Two-electron density-matrix bounds for fulvenallene (C₇H₆), (12e, 12o)

The model geometry is C2v, with these bond lengths in Å: C1–C2 1.29; C2–C3 1.31; C3–C4, C3–C7 1.46; C4–C5, C6–C7 1.35; C5–C6 1.45; C1–H1, C1–H2 1.08; C4–H3, C7–H6 1.07; C5–H4, C6–H5 1.08. Angles: C1–C2–C3 180°, C7–C3–C4 106°, H3–C4–C3 124°, H4–C5–C4 127°, H1–C1–C2 122°. Dihedrals: C7–C3–C4–C5 0°, C2–C3–C4–C5 180°, H3–C4–C3–C7 180°, H4–C5–C4–C3 180°, H1–C1–C3–C4 −90°. H is the Coulomb Hamiltonian of 12 electrons in the 12 natural orbitals of a ¹A₁ CASSCF/6-31G solution, with 18 inner orbitals (10 a₁, 1 a₂, 1 b₁, 6 b₂) kept full. This finite model is defined by its integrals in double precision, and its lower bounds say nothing about the continuum.

Orbitals (C2v labels; main atomic weights):
1 (a₁): σ(C–C, C–H); C1 2s 40%, C2 2s 27%, H1/H2 1s 17%
2 (a₁): σ(C2–C3); C2 2p 33%, C3 2p 32%, C2 2s 13%
3 (a₁): σ(C1–C2); C1 2p 51%, H1/H2 1s 23%
4 (b₁): σ(C1–H1, C1–H2); C1 2p 56%, H1/H2 1s 40%
5 (b₁): π(C2–C3); C3 2p 48%, C2 2p 42%
6 (b₂): π(C1–C2); C1 2p 53%, C2 2p 46%
7 (b₁): π*(C2–C3); C2 2p 51%, C3 2p 37%
8 (b₂): π*(C1–C2); C2 2p 50%, C1 2p 47%
9 (a₁): σ*(C1–C2, C2–C3); C2 2s 45%, C1 2s 23%, C3 2p 10%
10 (a₁): σ*(C1–H1, C1–H2); H1/H2 1s 47%, C1 2p 20%, C1 2s 19%
11 (b₁): σ*(C1–H1, C1–H2); H1/H2 1s 52%, C1 2p 42%
12 (a₁): σ*(C1–C2, C2–C3); C2 2p 42%, C1 2p 16%, C3 2s 16%

The determinant Φ with occupations |222222000000⟩ lies at −268.3721 hartree. E is H's lowest singlet eigenvalue, in millihartree (mEh) from there, and −E will be called the correlation energy. How closely does each positivity condition bound E, and what does it forbid?

Energy bounds are rounded outwards (lower ones down, upper ones up). The gaps and percentages that follow come from the printed numbers, and are rounded down where marked ≥.

⟨H⟩ is linear in the one- and two-electron density matrices (the moments), so its minimum under conditions that every state obeys is a lower bound, here certified in interval arithmetic. The minimizing moments are called the optimum. With annihilators a, occupations n = a†a and their total N, ⟨B†B⟩ ≥ 0 for any linear combination B of monomials aa (D), a†a† (Q) or a†a (G). For aaa (T1) or a†aa (T2), the three-electron terms cancel in ⟨B†B + BB†⟩ ≥ 0. The moments are spin-invariant, and obey the sum rules ⟨X(N − 12)⟩ = ⟨XS_z⟩ = 0 for X = 1 or a†a. So the 12 electrons form 21 singlet and 45 triplet pairs, as do the 12 holes. The 1,710 distinct moments fill blocks of these sizes.
operators | A₁ | A₂ | B₁ | B₂
D, Q, spin 0 | 34 | 8 | 24 | 12
D, Q, spin 1 | 22 | 8 | 24 | 12
G, spin 0 | 56 | 16 | 48 | 24
G, spin 1 | 56 | 16 | 48 | 24
T1, spin 1/2 | 190 | 96 | 180 | 106
T1, spin 3/2 | 62 | 48 | 68 | 42
T2, spin 1/2 | 576 | 288 | 544 | 320
T2, spin 3/2 | 252 | 144 | 248 | 148

H couples Φ by V = 130 mEh to a function with occupations |222202200000⟩ that lies Δ = 657 above it, so those two alone reach about Δ/2 − √(V² + Δ²/4) = −25. Full CI (58,096 ¹A₁ functions) gives a state Ψ with the leading weights |222222000000⟩ 0.893, |222202200000⟩ 0.025, |222220020000⟩ 0.024, |122221011000⟩ 0.0041, |212212101000⟩ 0.0039, |221122000110⟩ 0.0036 and occupations 1.984, 1.981, 1.976, 1.975, 1.931, 1.929, 0.073, 0.072, 0.025, 0.021, 0.020, 0.013. Ψ proves E ≤ −165.256 and is numerically exact, so a lower bound's gap to that is its own slack. Among cheaper upper bounds, CISD (229 functions) gives −151.5, CISDT (1,659 functions) gives −152.7 and CISDTQ (7,454 functions) gives −164.69.

In the ladder, Pauli caps each spin orbital at one electron. An eigenvalue is the least value of a condition's mean square over B with coefficients of norm 1, and the last column has those below −10⁻⁵ of the next two conditions, at each optimum.
conditions | E ≥ | gap | gap over −E | seconds | eigenvalues
D | −12352 | 12186.744 | 7374% | 2.4 | Q −4.9, G −30
D+Pauli | −8321 | 8155.744 | 4935% | 1.9 | Q −1.0, G −8.5
DQ | −4398 | 4232.744 | 2561% | 2.0 | G −5.0, T1 −0.50
DG | −215.9 | 50.644 | 31% | 2.4 | Q −0.051, T1 −0.049
DQG | −207.0 | 41.744 | 25% | 3.8 | T1 −0.013, T2 −0.018
DQG+T1 | −181.30 | 16.044 | 9.7% | 9.0 | T2 −0.0055
DQG+T2 | −166.432 | 1.176 | 0.71% | 69 | –
DQG+T1+T2 | −166.432 | 1.176 | 0.71% | 78 | –

D alone lets orbital 2 [σ(C2–C3)] hold 5.64 electrons, and Pauli closes 33% of the D gap.

The D+Pauli optimum violates Q, for example on orbital 5 [π(C2–C3)]. For B = a†₅↑a†₅↓, B†B = (1−n₅↑)(1−n₅↓) = 1 − n₅↑ − n₅↓ + n₅↑n₅↓ has the mean 0.027 in Ψ, but −0.970 in that optimum. In all, Q closes 48% of the D+Pauli gap. Imposing this inequality alone gives E ≥ −8157, or 4.2% of the gain from Q.

The DQ optimum violates G, for example on orbitals 6 [π(C1–C2)] and 8 [π*(C1–C2)]. For B = a†₆↑a₈↑, B†B = (1−n₆↑)n₈↑ = n₈↑ − n₆↑n₈↑ has the mean 0.033 in Ψ, but −1.885 in that optimum. In all, G closes 99.0% of the DQ gap. Imposing this inequality alone gives E ≥ −4377, or 0.5% of the gain from G. All of G on these 2 orbitals gives E ≥ −4375, or 0.5% of that gain.

The DG optimum violates Q, for example on orbitals 2 [σ(C2–C3)], 6 [π(C1–C2)] and 8 [π*(C1–C2)]. Take B₁ = a†₈↑a†₈↓, B₂ = a†₆↑a†₆↓ and B₃ = a†₂↑a†₂↓.
rounded mean of | Ψ | DG
B₁†B₁ = (1−n₈↑)(1−n₈↓) = 1 − n₈↑ − n₈↓ + n₈↑n₈↓ | 0.955 | 0.950
B₂†B₂ = (1−n₆↑)(1−n₆↓) = 1 − n₆↑ − n₆↓ + n₆↑n₆↓ | 0.027 | 0.028
B₃†B₃ = (1−n₂↑)(1−n₂↓) = 1 − n₂↑ − n₂↓ + n₂↑n₂↓ | 0.003 | 0.008
B₁†B₂ = a₈↓a₈↑a†₆↑a†₆↓ = a†₆↑a†₆↓a₈↓a₈↑ | −0.157 | −0.159
B₁†B₃ = a₈↓a₈↑a†₂↑a†₂↓ = a†₂↑a†₂↓a₈↓a₈↑ | −0.015 | −0.077
B₂†B₃ = a₆↓a₆↑a†₂↑a†₂↓ = a†₂↑a†₂↓a₆↓a₆↑ | 0.003 | −0.003
For B = B₁ + 3B₂ + 3B₃, the last column gives ⟨B†B⟩ = 0.950 + 9×0.028 + 9×0.008 − 6×0.159 − 6×0.077 − 18×0.003 = −0.196, against 0.247 in Ψ. In all, Q closes 18% of the DG gap. Imposing this 3×3 block alone gives E ≥ −215.5, or 4.5% of the gain from Q. All of Q on these 3 orbitals gives E ≥ −215.5, or 4.5% of that gain.

The DQG optimum violates T1, for example on orbitals 5 [π(C2–C3)], 6 [π(C1–C2)], 7 [π*(C2–C3)] and 8 [π*(C1–C2)]. Take B₁ = a₈↑a₅↓a₅↑ and B₂ = a₇↑a₆↓a₅↑ (braces are anticommutators).
rounded mean of | Ψ | DQG
{B₁†, B₁} = n₅↑n₅↓n₈↑ + (1−n₅↑)(1−n₅↓)(1−n₈↑) = 1 − n₅↑ − n₅↓ − n₈↑ + n₅↑n₅↓ + n₅↑n₈↑ + n₅↓n₈↑ | 0.060 | 0.060
{B₂†, B₂} = n₅↑n₆↓n₇↑ + (1−n₅↑)(1−n₆↓)(1−n₇↑) | 0.005 | 0.001
{B₁†, B₂} = [n₅↑ + (1−n₅↑)]a†₅↓a†₈↑a₇↑a₆↓ = a†₅↓a†₈↑a₇↑a₆↓ | 0.009 | 0.018
In the last column the cross term's size exceeds the Cauchy–Schwarz limit √(0.060×0.001) = 0.008. For B = B₁ − 3B₂, ⟨B†B + BB†⟩ = 0.060 + 9×0.001 − 6×0.018 = −0.039, against 0.051 in Ψ. In all, T1 closes 62% of the DQG gap. Imposing this 2×2 block alone gains next to nothing. All of T1 on these 4 orbitals gives E ≥ −206.6, or 1.6% of the gain from T1.

The DQG optimum violates T2, for example on orbitals 5 [π(C2–C3)], 6 [π(C1–C2)], 7 [π*(C2–C3)] and 8 [π*(C1–C2)]. Take B₁ = a†₆↓a₅↓a₅↑ and B₂ = a†₈↑a₇↑a₅↑.
rounded mean of | Ψ | DQG
{B₁†, B₁} = n₅↑n₅↓(1−n₆↓) + (1−n₅↑)(1−n₅↓)n₆↓ = n₆↓ + n₅↑n₅↓ − n₅↑n₆↓ − n₅↓n₆↓ | 0.0595 | 0.0638
{B₂†, B₂} = n₅↑n₇↑(1−n₈↑) + (1−n₅↑)(1−n₇↑)n₈↑ | 0.0047 | 0.0014
{B₁†, B₂} = [n₅↑ + (1−n₅↑)]a†₅↓a†₈↑a₇↑a₆↓ = a†₅↓a†₈↑a₇↑a₆↓ | 0.0094 | 0.0177
In the last column the cross term's size exceeds the Cauchy–Schwarz limit √(0.0638×0.0014) = 0.0095. For B = B₁ − 3B₂, ⟨B†B + BB†⟩ = 0.0638 + 9×0.0014 − 6×0.0177 = −0.0298, against 0.0454 in Ψ. In all, T2 closes 97% of the DQG gap. Imposing this 2×2 block alone gains next to nothing. All of T2 on these 4 orbitals gives E ≥ −206.5, or 1.2% of the gain from T2.

T2 closes 93% of the DQG+T1 gap. Its eigenvalue −0.0055 at that optimum belongs to B = 0.43 n₇↓a₇↑ − 0.29 n₅↑a₇↑ − 0.28 n₅↓a₇↑ + 0.20 a†₇↓a₅↓a₅↑ + 0.19 n₄↓a₇↑ + …

The optima's moments, here and above, are uncertified. In this selection, n with no arrow counts both spins, and S is an orbital's spin.
rounded mean of | Ψ | DQG+T1+T2 | DQG+T1 | DQG | DQ
n₁ | 1.984 | 1.983 | 1.981 | 1.974 | 1.000
n₂ | 1.981 | 1.981 | 1.978 | 1.974 | 1.000
n₃ | 1.976 | 1.975 | 1.970 | 1.970 | 1.000
n₄ | 1.975 | 1.975 | 1.970 | 1.969 | 1.000
n₅ | 1.931 | 1.930 | 1.925 | 1.918 | 1.000
n₆ | 1.929 | 1.927 | 1.920 | 1.913 | 1.000
n₇ | 0.073 | 0.074 | 0.083 | 0.087 | 1.000
n₈ | 0.072 | 0.074 | 0.080 | 0.087 | 1.000
n₉ | 0.025 | 0.026 | 0.031 | 0.032 | 1.000
n₁₀ | 0.021 | 0.022 | 0.024 | 0.029 | 1.000
n₁₁ | 0.020 | 0.021 | 0.023 | 0.028 | 1.000
n₁₂ | 0.013 | 0.013 | 0.013 | 0.017 | 1.000
a†₇↑a†₇↓a₅↓a₅↑ | −0.160 | −0.160 | −0.167 | −0.170 | 0.000
a†₈↑a†₈↓a₆↓a₆↑ | −0.157 | −0.158 | −0.155 | −0.153 | 0.000
a†₁₁↑a†₁₁↓a₄↓a₄↑ | −0.060 | −0.060 | −0.065 | −0.067 | 0.000
S₆·S₈ | −0.006 | −0.006 | −0.007 | −0.009 | 1.789
S₅·S₇ | −0.005 | −0.004 | −0.004 | −0.004 | 0.002

So −166.432 ≤ E ≤ −165.256. CISD provably holds at least 151.5/207.0 ≥ 73.1% of the correlation energy by DQG, and 151.5/166.432 ≥ 91.0% by DQG+T1+T2.